TE gap above band 3 of a hexagonal photonic crystal of round holes, with plane group p31m

Light in the plane of an infinite crystal obeys −∇·(∇H/ε) = (2πν)² H, for the field perpendicular to the plane, where ν is 1 over the vacuum wavelength. The cell is spanned by two unit vectors 120° apart. With centres in fractional coordinates, ε = 2 in discs of radius 0.18 centred at (0, 0.7), (0.3, 0.3) and (0.7, 0); and ε = 16 elsewhere. Bound max ν₃(k) and min ν₄(k) over the Brillouin zone.

Bounds, including that on |k|, are rounded outwards (lower ones down, upper ones up). So are the percentages that bound gap/midgap, which come from the printed bounds on ν.

Wave vectors are listed in the reciprocal basis, so exp(2πi G·r) is periodic for integers G = (h, j), and |G|² = (4/3)[h² + hj + j²]. The discs fill f = 3×π×0.18²/(√3/2) ≈ 0.3526 of the cell. So 1/ε has mean 0.2168 and Fourier coefficients (7/16) × f F S, where F = 2J₁(x)/x at x = 2π|G| × radius, and S is the mean of exp(−2πi G·r) over the centres. These are the first few, with each entry calculated from unrounded values:

G | G² | x | F | S | coefficient
(1, 0) | 4/3 | 1.31 | 0.801 | 0.127 | 0.0157
(1, 1) | 4 | 2.26 | 0.483 | −0.476 + 0.830i | −0.0355 + 0.0619i
(2, 0) | 16/3 | 2.61 | 0.358 | −0.206 | −0.0114
(2, 1) | 28/3 | 3.46 | 0.090 | −0.103 + 0.317i | −0.0014 + 0.0044i
(3, 0) | 12 | 3.92 | −0.017 | 0.873 | −0.0024
(2, 2) | 16 | 4.52 | −0.105 | −0.436 − 0.709i | 0.0071 + 0.0115i
(3, 1) | 52/3 | 4.71 | −0.119 | 0.270 − 0.196i | −0.0050 + 0.0036i

Write [g] for a function's matrix in the kept plane waves. Ritz's method, with [1/ε], gives upper bounds. By Cauchy–Schwarz, multiplication by a positive g is at least the operator that is [1/g]⁻¹ on those waves and 0 on the rest. Apply that to g = 1/ε − 1/c, with a constant c > 16. The omitted waves then decouple and see ε = c. So replacing [1/ε] by 1/c + [1/g]⁻¹ gives lower bounds, so long as each omitted wave has |k + G|² ≥ cν².

Symmetry and time reversal leave 1/12 of the zone, a triangle with corners Γ = (0, 0), M = (1/2, 0) and K = (1/3, 1/3). There |k| ≤ 0.667, so c = (least omitted |G| − 0.667)²/0.48², rounded down, serves up to ν = 0.48. The usual inverse rule, [ε]⁻¹, is the limit c → ∞, which has no such guarantee. Where a coarse search puts the edges:

waves | next G² | c | ν₃ at Γ | ν₄ at M | ν₄ by the inverse rule | time
19 | 28/3 | 24.7 | [0.301, 0.395] | [0.336, 0.511] | 0.385 | 8 ms
61 | 76/3 | 82.7 | [0.314, 0.336] | [0.386, 0.438] | 0.390 | 13 ms
199 | 76 | 281 | [0.3157, 0.3246] | [0.392, 0.421] | 0.393 | 0.2 s
595 | 676/3 | 893 | [0.3160, 0.3210] | [0.394, 0.409] | 0.395 | 2.4 s

With 595 waves, the symmetry points and corners have:

k | vacuum ν² | ν₃ | ν₄
Γ | 0, 4/3 (×6) | [0.316, 0.321] | [0.401, 0.415]
M | 1/3 (×2), 1 (×2) | [0.280, 0.286] | [0.394, 0.409]
K | 4/9 (×3), 16/9 (×3) | [0.218, 0.225] | [0.445, 0.459]

The quadratic form is convex in k. So on a triangle, the top Ritz value in the centre's three lowest states is greatest at a corner, and bounds ν₃ from above. Five triangles give ν₃ ≤ 0.331:

corners | its ν there
Γ, (1/8, 0), (1/12, 1/12) | 0.331, 0.316, 0.314
(1/12, 1/12), (1/4, 0), (1/6, 1/6) | 0.315, 0.309, 0.288
(1/8, 0), (1/4, 0), (1/12, 1/12) | 0.316, 0.305, 0.313
(1/6, 1/6), M, K | 0.295, 0.313, 0.244
(1/4, 0), M, (1/6, 1/6) | 0.307, 0.301, 0.296

For ν₄, take the lower-bound form, replace it by its tangent in k at the centre, and add a large penalty, of rank three, on its own three lowest states there. The least eigenvalue is then at most ν₄², and concave in k, so it's least at a corner. Five triangles give ν₄ ≥ 0.386:

corners | its ν there
Γ, (1/4, 0), (1/6, 1/6) | 0.386, 0.396, 0.405
(1/6, 1/6), (1/3, 1/12), K | 0.407, 0.395, 0.437
(1/4, 0), M, (1/6, 1/6) | 0.396, 0.388, 0.403
(1/3, 1/12), (5/12, 1/6), K | 0.394, 0.413, 0.440
(1/3, 1/12), M, (5/12, 1/6) | 0.400, 0.389, 0.409

Now bisect the worst cell repeatedly, each half keeping its parent's bound if that is better.

triangles | max ν₃ ≤ | min ν₄ ≥ | gap/midgap ≥ | time
1 + 1 | 0.396 | 0.343 | not proved | 1.3 s
5 + 5 | 0.331 | 0.386 | 15.3% | 7.8 s
20 + 20 | 0.321 | 0.394 | 20.4% | 32 s

So 0.321 < ν < 0.394 has no TE mode. Conversely ν₃ ≥ 0.316 at Γ and ν₄ ≤ 0.409 at M, which encloses both edges and limits the ratio to 25.7%. Before rounding, the cutoff's uncertainty in those two levels makes up nearly all of the enclosures' combined width. Those two Ritz states hold 95% and 69% of their electric energy where ε = 16.

TM modes fill this gap: band 4 runs from below 0.312 at Γ to above 0.375 at K, band 5 runs from below 0.322 at Γ to above 0.406 at M and band 6 runs from below 0.384 at K to above 0.414 at Γ.

With 301 waves and other sizes:

radius | max ν₃ | min ν₄
0.15 | [0.302, 0.306] | [0.344, 0.361]
0.17 | [0.310, 0.317] | [0.375, 0.395]
0.19 | [0.322, 0.332] | [0.413, 0.440]
0.21 | [0.341, 0.355] | [0.458, 0.490]

Raising ε anywhere lowers every frequency, so 0.332 < ν < 0.375 stays free of TE modes even if each radius errs independently by up to 0.01.